Classical Heisenberg spins on the trellis lattice, with J₁, J₂, J₂′, J₃ and J₄

The infinite trellis lattice has sites (0,0), (0,1), repeated with periods (2,0) and (1,2), with metric R² = x² + 3y². Each site has a classical unit vector S in three dimensions, and H = Σ J Sᵢ·Sⱼ, counting each pair once, with couplings labelled by symmetry class.

class | R² | example | pairs per site
1 | 3 | (0,0) to (0,1) | 1/2
2 | 4 | (1,−1) to (0,0) | 1
2′ | 4 | (0,0) to (2,0) | 1
3 | 7 | (0,0) to (2,1) | 1
4 | 12 | (3,−1) to (0,0) | 1

Bound the ground-state energy per site, E₀, for (J₁, J₂, J₂′, J₃, J₄) = (4, −1, −3, 1, 1), (10, 6, 5, 3, 3), (−6, 5, 3, −1, 1) and (8, −4, −6, 2, 3).

The Luttinger–Tisza method relaxes |S| = 1 on every site to ⟨|S|²⟩ = 1 on average. The energy is then a quadratic form in Fourier modes, so E₀ ≥ min λ(k), where λ is the lowest eigenvalue of Λ = ½ Σ J e^(ik·r), summed over the separations r from one sublattice to another. Here k·r = ux + vy, and the sublattices are those of (0,0) and (0,1). The nonzero upper entries are
Λ₁₁ = Λ₂₂ = J₂′ cos 2u
Λ₁₂ = (1/2)J₁ e^(iv) + (1/2)J₂(e^(i(u−v)) + e^(i(−u−v))) + (1/2)J₃(e^(i(2u+v)) + e^(i(−2u+v))) + (1/2)J₄(e^(i(3u−v)) + e^(i(−3u−v)))

Symmetric points of the zone, with some exact eigenvalues, are:
k₁ = (0°, 0°): (2J₂′ − J₁ − 2J₂ − 2J₃ − 2J₄)/2, (J₁ + 2J₂ + 2J₂′ + 2J₃ + 2J₄)/2
k₂ = (0°, 90°): (J₁ − 2J₂ + 2J₂′ + 2J₃ − 2J₄)/2, (2J₂ + 2J₂′ + 2J₄ − J₁ − 2J₃)/2
k₃ = (90°, 45°): (J₁ − 2J₂′ − 2J₃)/2, (2J₃ − J₁ − 2J₂′)/2

For (4, −1, −3, 1, 1), in terms of each class's mean C = ⟨Sᵢ·Sⱼ⟩, the energy per site is E = 2C₁ − C₂ − 3C₂′ + C₃ + C₄ ≥ −8. A squared sum of the spins a, b, c, … of a cluster is never negative, and averaging it over the cluster's symmetry images constrains these means. Brackets give the classes of its pairs.
On the 4-site cluster a (0,0), b (2,1), c (−1,2), d (1,2) [bd in class 2; cd in 2′; ab in 3; bc in 4; ac, ad in a further class 5, with R² = 13], ⟨|a + b + c − d|²⟩ = 4 − 2C₂ − 2C₂′ + 2C₃ + 2C₄, so L₁ = 2 − C₂ − C₂′ + C₃ + C₄ ≥ 0. So E + 6 = L₁ + 2(1 + C₁) + 2(1 − C₂′) ≥ 0.
In floating point, λ = −6, −6, 2 at the symmetric points. The least found is −6, at k₁ and k₂.
Collinear spins at azimuth k·r + φ on the site at r (one φ for each sublattice), with k = (0°, 0°), φ = (0°, 180°), all at polar angle 90° (as whenever none is given), have C = (−1, −1, 1, −1, −1) and E = −6. So E₀ = −6. Relative to the size of the upper bound, the gaps were 33% (bonds) and 0 (squares). The lower bound used only ⟨|S|²⟩ = 1, so it holds for every mode. The uniform mode has eigenvalue 0, so at magnetization M, E ≥ −6 + 6M², and a field h ≥ 12, which adds −hM, saturates the spins.

For (10, 6, 5, 3, 3), E = 5C₁ + 6C₂ + 5C₂′ + 3C₃ + 3C₄ ≥ −22.
On the triangle a (1,−1), b (−2,0), c (0,0) [ac in 2; bc in 2′; ab in 4], ⟨|2a + b + c|²⟩ = 6 + 4C₂ + 2C₂′ + 4C₄, so L₂ = 3 + 2C₂ + C₂′ + 2C₄ ≥ 0.
On (1,−1), (0,0), (2,0) [ab, ac in 2; bc in 2′], ⟨|2a + b + c|²⟩ = 6 + 8C₂ + 2C₂′, so L₃ = 3 + 4C₂ + C₂′ ≥ 0.
On the rectangle a (0,0), b (2,0), c (0,1), d (2,1) [ac, bd in 1; ab, cd in 2′; ad, bc in 3], ⟨|a + b + c + d|²⟩ = 4 + 4C₁ + 4C₂′ + 4C₃, so L₄ = 1 + C₁ + C₂′ + C₃ ≥ 0. So E + 12 = (3/2)L₂ + (1/2)L₃ + 3L₄ + 2(1 + C₁) + (1 + C₂) ≥ 0.
Here λ = −12, 4, −7 at the symmetric points. The least found is −12, at k₁.
Collinear spins with k = (0°, 0°), φ = (0°, 180°) have C = (−1, −1, 1, −1, −1) and E = −12. So E₀ = −12. The gaps were 83% (bonds) and 0 (squares).

For (−6, 5, 3, −1, 1), E = −3C₁ + 5C₂ + 3C₂′ − C₃ + C₄ ≥ −13.
On (0,0), (2,0), (0,1) [ac in 1; ab in 2′; bc in 3], ⟨|a + b − 2c|²⟩ = 6 − 4C₁ + 2C₂′ − 4C₃, so L₅ = 3 − 2C₁ + C₂′ − 2C₃ ≥ 0.
On the rhombus a (−1,−1), b (1,−1), c (0,0), d (2,0) [ac, bc, bd in 2; ab, cd in 2′; ad in 4], ⟨|a + b + c + d|²⟩ = 4 + 6C₂ + 4C₂′ + 2C₄, so L₆ = 2 + 3C₂ + 2C₂′ + C₄ ≥ 0. So E + 7 = (1/2)L₃ + (1/2)L₅ + L₆ + 2(1 − C₁) ≥ 0.
Here λ = 1, −7, −5 at the symmetric points. The least found is −7, at k₂.
Collinear spins with k = (0°, 90°), φ = (0°, −90°) have C = (1, −1, 1, 1, −1) and E = −7. So E₀ = −7. The gaps were 86% (bonds) and 0 (squares).

For (8, −4, −6, 2, 3), E = 4C₁ − 4C₂ − 6C₂′ + 2C₃ + 3C₄ ≥ −19.
On the sites of L₂, ⟨|2c − a − b|²⟩ = 6 − 4C₂ − 4C₂′ + 2C₄, so L₇ = 3 − 2C₂ − 2C₂′ + C₄ ≥ 0. So E + 13 = 2L₁ + L₇ + 4(1 + C₁) + 2(1 − C₂′) ≥ 0.
Here λ = −11, −13, 4 at the symmetric points. The least found is −13, at k₂.
Collinear spins with k = (0°, 90°), φ = (0°, 90°) have C = (−1, 1, 1, −1, 1) and E = −13. So E₀ = −13. The gaps were 46% (bonds) and 0 (squares).